Spin-polarized electrons in a Landau level at ν = 2/3 with V₁, V₃ and V₅ repulsion: bounds in the thermodynamic limit

Spin-polarized electrons are restricted to a Landau level of the infinite plane, at filling ν = 2/3. Pairs of relative angular momentum m have the energies V₁ = 1, V₃ = 0.8 and V₅ = 0.6, and the others none. The magnetic length is 1. Bound e, the least energy per particle of a translation-invariant state.

Bounds are rounded outwards (lower ones down, upper ones up). Gaps come from the printed numbers.

Uniform Hartree–Fock has e₀ = 2ν Σ V_m = 3.2. Fourier components b_G of the local filling add Σ b_G² U(G)/(2ν), where U = 4 Σ V_m L_m(G²) exp(−G²/2) = (48/5 − (128/5) G² + (84/5) G⁴ − (68/15) G⁶ + (1/2) G⁸ − (1/50) G¹⁰) exp(−G²/2). These periodic states (the crystals are triangular), averaged over translations, bound e from above. Each shows its first shells with |b_G| > 0.002, with U at the unrounded G, and r collects the other shells and the rounding.
Stripes of wave number 1.1, G ≈ 1.10, 2.20, 4.40: e₀ + (3/4)·[2·0.276²·(−2.070) + 2·0.138²·(−1.199) + 2·0.069²·(−0.703) + r] ≤ 2.925, with r ≈ 0.0006.
Hole crystal, G ≈ 1.56, 2.69, 3.11: e₀ + (3/4)·[6·0.182²·(−0.814) + 6·0.055²·(−1.057) + 6·0.029²·(−0.678) + r] ≤ 3.062, with r ≈ −0.0001.
Two-hole bubbles, G ≈ 1.10, 1.90, 2.20: e₀ + (3/4)·[6·0.172²·(−2.070) + 6·0.013²·(−0.746) + 6·0.021²·(−1.198) + r] ≤ 2.897, with r ≈ −0.033.
Three-hole bubbles, G ≈ 0.90, 1.56, 1.80: e₀ + (3/4)·[6·0.170²·(−1.530) + 6·0.006²·(−0.814) + 6·0.027²·(−0.633) + r] ≤ 2.965, with r ≈ −0.0454.

The pair projector on m has the Fourier transform 4π L_m(q²) exp(−q²/2), with Laguerre's L_m. A positive-definite interaction costs at least its Hartree energy less its self-energy, which for that projector is ν − (−1)^m per particle. Pairs with even m don't occur, so their energies can be changed freely, and the others can be lowered. So use any pair energies w_m with w_m ≤ V_m for odd m and P(x) = Σ w_m L_m(x) ≥ 0 for x = q² ≥ 0. As hole pairs can't be negative, the number of pairs per particle at each odd m is also at least 2(2ν − 1)/ν = 1. Then e ≥ 12/5 − (1/3) Σ_even w_m + (2/3) Σ_odd w_m.
With w₀, …, w₆ = 1.701, 1, 0.829, 0.591, 0.429, 0.232, 0.115, Σ w_m L_m(x) = 4.897 − 7.997 x + 9.221 x²/2! − 6.927 x³/3! + 3.314 x⁴/4! − 0.922 x⁵/5! + 0.115 x⁶/6!. An exact root count shows P ≥ 0, with local minima of 0.00061 at q ≈ 1.29, 0.017 at q ≈ 2.60 and 0.49 at q ≈ 3.95. So e ≥ 2.4 + (−1/3)·3.074 + (2/3)·1.823 ≥ 2.590.

The table gives the best such bound, with w_m to six places, as more m are used, so its rows are separate certificates that can beat the more coarsely rounded working above. It also describes the dual optimum (uncertified): the rings where P = 0, which carry all its structure factor, and its pairs per particle in each channel, which would be 4/3 without correlations.
m ≤ | e ≥ | gap | first rings, q | pairs, m = 1, 3, … | time
0 | 2.400 | 164% | – | – | 9 ms
2 | 2.400 | 164% | – | – | 0.1 s
4 | 2.400 | 164% | – | – | 0.5 s
6 | 2.592 | 101% | 1.28, 2.60, 3.96 | 1.19, 1.00, 1.00 | 0.5 s
8 | 2.592 | 101% | 1.28, 2.60, 3.95 | 1.19, 1.00, 1.00, 2.77 | 0.5 s
12 | 2.605 | 96% | 1.26, 2.55, 3.37 | 1.21, 1.00, 1.00, 2.56 | 0.6 s
20 | 2.613 | 94% | 1.25, 2.54, 3.29 | 1.21, 1.00, 1.00, 2.42 | 0.7 s
32 | 2.616 | 93% | 1.24, 2.52, 3.14 | 1.22, 1.00, 1.00, 2.37 | 1 s
So 2.616 ≤ e ≤ 2.897, with the lower bound from the row m ≤ 32, whose own certificate isn't printed. Gaps are shares of e₀ − 2.897 = 0.303, and include the trial state's error.

Other fillings, with m ≤ 20:
ν | e ≥ | e ≤ | best state tried
1/6 | 0.000 | 0.107 | electron crystal
1/4 | 0.052 | 0.605 | two-electron bubbles
1/3 | 0.426 | 0.994 | two-electron bubbles
2/5 | 0.789 | 1.403 | stripes of wave number 1.1
1/2 | 1.376 | 1.965 | stripes of wave number 1.1